Local energies for the Bose–Hubbard model on a pentagonal bipyramid

The bonds ⟨ij⟩ are 1–2, 1–5, 1–6, 1–7, 2–3, 2–6, 2–7, 3–4, 3–6, 3–7, 4–5, 4–6, 4–7, 5–6, 5–7. N bosons have H = −Σ t(bᵢ†bⱼ + bⱼ†bᵢ) + Σ U nᵢ(nᵢ − 1)/2. Enclose the lowest eigenvalue E₀ for
  (a) N = 3; t = 2 on 1–2, 1–5, 2–3, 3–4, 4–5 and 1 elsewhere; U = 4 on sites 6, 7 and −1 elsewhere
  (b) N = 3; t = 2; U = 1

Bounds are rounded outwards (lower ones down, upper ones up). Percentages come from the rounded numbers as printed.

(a) Use the symmetric wavefunction ψ of the N positions, labelled by the sites' occupations. A hop from a site with n bosons then carries a factor n. No off-diagonal element is positive, so by Perron–Frobenius some ground state is nonnegative and has every symmetry. Up to the site permutations (1 2 3 4 5), (6 7) and (1 2)(3 5), the amplitudes (with their weights) are ψ₁ on 3000000 (5), ψ₂ on 2100000 (30), ψ₃ on 2010000 (30), ψ₄ on 2000010 (30), ψ₅ on 1110000 (30), ψ₆ on 1101000 (30), ψ₇ on 1100010 (60), ψ₈ on 1010010 (60), ψ₉ on 1000020 (30), ψ₁₀ on 1000011 (30), ψ₁₁ on 0000030 (2), ψ₁₂ on 0000021 (6). The weight w counts the configurations that share an amplitude, times N!/Π nᵢ!. H is symmetric for the squared norm Σ wψ², and ⟨H⟩ = Σ wψ(Hψ)/Σ wψ². On the amplitudes, H acts as
  (Hψ)₁ = −3ψ₁ − 12ψ₂ − 6ψ₄
  (Hψ)₂ = −2ψ₁ − 5ψ₂ − 2ψ₃ − 2ψ₄ − 4ψ₅ − 4ψ₇
  (Hψ)₃ = −2ψ₂ − 3ψ₃ − 2ψ₄ − 4ψ₅ − 4ψ₆ − 4ψ₈
  (Hψ)₄ = −ψ₁ − 2ψ₂ − 2ψ₃ − ψ₄ − 8ψ₇ − 2ψ₉ − 2ψ₁₀
  (Hψ)₅ = −4ψ₂ − 4ψ₃ − 4ψ₆ − 4ψ₇ − 2ψ₈
  (Hψ)₆ = −4ψ₃ − 4ψ₅ − 4ψ₆ − 2ψ₇ − 4ψ₈
  (Hψ)₇ = −2ψ₂ − 4ψ₄ − 2ψ₅ − ψ₆ − 4ψ₈ − 2ψ₉ − 2ψ₁₀
  (Hψ)₈ = −2ψ₃ − ψ₅ − 2ψ₆ − 4ψ₇ − 4ψ₈ − 2ψ₉ − 2ψ₁₀
  (Hψ)₉ = −2ψ₄ − 4ψ₇ − 4ψ₈ − ψ₁₁ − ψ₁₂
  (Hψ)₁₀ = −2ψ₄ − 4ψ₇ − 4ψ₈ − 4ψ₁₀ − 2ψ₁₂
  (Hψ)₁₁ = −15ψ₉ + 12ψ₁₁
  (Hψ)₁₂ = −5ψ₉ − 10ψ₁₀ + 4ψ₁₂
The row sums are −21, −19, −19, −18, −18, −18, −17, −17, −12, −16, −3, −11, so E₀ ≥ −21 (Gershgorin).

For any positive ψ, the lowest level is a weighted average of the entry-by-entry ratios Hψ/ψ, as the overlap of ψ with that nonnegative ground state shows. So the least ratio is a lower bound (Barta), while ⟨H⟩ is an upper bound. ψ = (6, 5, 5, 4, 5, 5, 4, 4, 3, 3, 2, 2) gives Hψ = (−102, −91, −89, −74, −84, −84, −69, −69, −44, −56, −21, −37), with ratios of about −17, −18.2, −17.8, −18.5, −16.8, −16.8, −17.25, −17.25, −14.67, −18.67, −10.5, −18.5. The least gives E₀ ≥ −56/3 ≥ −18.6667, and ⟨H⟩ = (−3060 − 13650 − 13350 − 8880 − 12600 − 12600 − 16560 − 16560 − 3960 − 5040 − 84 − 444)/(180 + 750 + 750 + 480 + 750 + 750 + 960 + 960 + 270 + 270 + 8 + 24) ≤ −17.3582.

ψ = (19, 16, 16, 13, 15, 15, 12, 12, 8, 10, 5, 7) gives Hψ = (−327, −284, −274, −228, −260, −256, −213, −209, −134, −176, −60, −112), with ratios of about −17.21, −17.75, −17.125, −17.54, −17.33, −17.07, −17.75, −17.42, −16.75, −17.6, −12, −16. The least gives E₀ ≥ −71/4 = −17.75, and ⟨H⟩ = (−31065 − 136320 − 131520 − 88920 − 117000 − 115200 − 153360 − 150480 − 32160 − 52800 − 600 − 4704)/(1805 + 7680 + 7680 + 5070 + 6750 + 6750 + 8640 + 8640 + 1920 + 3000 + 50 + 294) ≤ −17.4012.

Hence −17.75 ≤ E₀ ≤ −17.4012, a gap of 2.4% of the trial energy's depth below the best unsymmetrized configuration (at −3). Numerically (uncertified) E₀ ≈ −17.4089, so the lower bound has 98% of the slack.

(b) Now
  (Hψ)₁ = 3ψ₁ − 12ψ₂ − 12ψ₄
  (Hψ)₂ = −2ψ₁ − 3ψ₂ − 2ψ₃ − 4ψ₄ − 4ψ₅ − 8ψ₇
  (Hψ)₃ = −2ψ₂ − ψ₃ − 4ψ₄ − 4ψ₅ − 4ψ₆ − 8ψ₈
  (Hψ)₄ = −2ψ₁ − 4ψ₂ − 4ψ₃ + ψ₄ − 8ψ₇ − 4ψ₉ − 4ψ₁₀
  (Hψ)₅ = −4ψ₂ − 4ψ₃ − 4ψ₆ − 8ψ₇ − 4ψ₈
  (Hψ)₆ = −4ψ₃ − 4ψ₅ − 4ψ₆ − 4ψ₇ − 8ψ₈
  (Hψ)₇ = −4ψ₂ − 4ψ₄ − 4ψ₅ − 2ψ₆ − 4ψ₈ − 4ψ₉ − 4ψ₁₀
  (Hψ)₈ = −4ψ₃ − 2ψ₅ − 4ψ₆ − 4ψ₇ − 4ψ₈ − 4ψ₉ − 4ψ₁₀
  (Hψ)₉ = −4ψ₄ − 8ψ₇ − 8ψ₈ − 3ψ₉ − 2ψ₁₁ − 2ψ₁₂
  (Hψ)₁₀ = −4ψ₄ − 8ψ₇ − 8ψ₈ − 4ψ₁₀ − 4ψ₁₂
  (Hψ)₁₁ = −30ψ₉ + 3ψ₁₁
  (Hψ)₁₂ = −10ψ₉ − 20ψ₁₀ + ψ₁₂
The row sums are −21, −23, −23, −25, −24, −24, −26, −26, −27, −28, −27, −29, so E₀ ≥ −29.

ψ = (4, 4, 4, 5, 4, 4, 5, 5, 5, 6, 5, 6) gives Hψ = (−96, −104, −104, −119, −108, −108, −124, −124, −137, −148, −135, −164), with ratios of about −24, −26, −26, −23.8, −27, −27, −24.8, −24.8, −27.4, −24.67, −27, −27.33. The least gives E₀ ≥ −137/5 = −27.4, and ⟨H⟩ = (−1920 − 12480 − 12480 − 17850 − 12960 − 12960 − 37200 − 37200 − 20550 − 26640 − 1350 − 5904)/(80 + 480 + 480 + 750 + 480 + 480 + 1500 + 1500 + 750 + 1080 + 50 + 216) ≤ −25.4262.

ψ = (6, 6, 6, 7, 6, 6, 7, 7, 8, 8, 9, 9) gives Hψ = (−138, −150, −150, −173, −156, −156, −180, −180, −200, −208, −213, −231), with ratios of about −23, −25, −25, −24.71, −26, −26, −25.71, −25.71, −25, −26, −23.67, −25.67. The least gives E₀ ≥ −26, and ⟨H⟩ = (−4140 − 27000 − 27000 − 36330 − 28080 − 28080 − 75600 − 75600 − 48000 − 49920 − 3834 − 12474)/(180 + 1080 + 1080 + 1470 + 1080 + 1080 + 2940 + 2940 + 1920 + 1920 + 162 + 486) ≤ −25.4656.

Hence −26 ≤ E₀ ≤ −25.4656, a gap of 2.1% of the trial energy's depth below the best unsymmetrized configuration (at 0). Numerically E₀ ≈ −25.4814, so the lower bound has 97% of the slack.